Bazley's bounds for two anyons with statistics parameter 2/3 in a trap, with van der Waals repulsion

Two anyons in a plane gain the phase exp(iπα), α = 2/3, on exchange, and their wavefunction vanishes at contact. They have H = ½(p₁² + p₂² + r₁² + r₂²) + V in oscillator units, with V = 80/r⁶ at distance r. E is the lowest level with relative angular momentum α and an unexcited centre of mass.

Bounds are rounded outwards (lower ones down, upper ones up). Gaps come from the printed numbers.

Write the state as f(r) times the free r^(2/3) exp(−r²/4). On f, H = 8/3 + K + V, and means ⟨…⟩ have the weight r^(7/3) exp(−r²/2). Here Krᵏ = k rᵏ − k(k + 4/3) rᵏ⁻², so Kr² = −20/3 + 2r². ⟨Krᵏ⟩ = 0 gives ⟨r²⟩ = 10/3, ⟨r⁴⟩ = 160/9, ⟨r⁶⟩ = 3520/27, ⟨r⁸⟩ = 98560/81 and ⟨r¹⁰⟩ = 3351040/243.

K has eigenfunctions f₀ = 1 and f₁ = 1 − (3/10)r², at 0 and 2, and ⟨f₁²⟩ = ⟨1 − (3/5)r² + (9/100)r⁴⟩ = 1 − 2 + 8/5 = 3/5. If P projects on the first n, Schwarz's inequality gives Bazley's V ≥ P(PV⁻¹P)⁻¹P. K plus this smaller operator is an n × n matrix with all other levels untouched, so its levels are lower bounds. V⁻¹ = r⁶/80 needs
⟨f₀|r⁶|f₀⟩ = ⟨r⁶⟩ = 3520/27
⟨f₀|r⁶|f₁⟩ = ⟨r⁶ − (3/10)r⁸⟩ = 3520/27 − 9856/27 = −704/3
⟨f₁|r⁶|f₁⟩ = ⟨r⁶ − (3/5)r⁸ + (9/100)r¹⁰⟩ = 3520/27 − 19712/27 + 167552/135 = 28864/45.
Normalized, V⁻¹ ≈ [[1.630, −3.787], [−3.787, 13.36]], which is inverted before rounding.
n = 1 gives the level 80/(3520/27) ≈ 0.614 < 2, so E − 8/3 ≥ 0.613.
For n = 2, inverting and adding K gives [[1.797, 0.509], [0.509, 2.219]], with lowest eigenvalue 2.008 − √(0.211² + 0.509²) ≈ 1.457 < 4, so E − 8/3 ≥ 1.456.

Against the weight's r^(7/3), ⟨r⁻⁶⟩ diverges, so first-order theory gives no upper bound. Here are the bounds on E − 8/3, with gaps relative to V's shift of this level, about 1.66.
n | lower | below the final upper bound
1 | 0.613 | 63%
2 | 1.456 | 12%
4 | 1.580 | 4.5%
8 | 1.620 | 2.1%
16 | 1.6537 | 0.086%
32 | 1.65485 | 0.017%
Inner projections and Rayleigh–Ritz on 24 powers of r, odd ones included and the trial ones starting at r² (0.22 s), give 1.6551214 ≤ E − 8/3 ≤ 1.6551308. Altogether 4.3217880 ≤ E ≤ 4.3217975.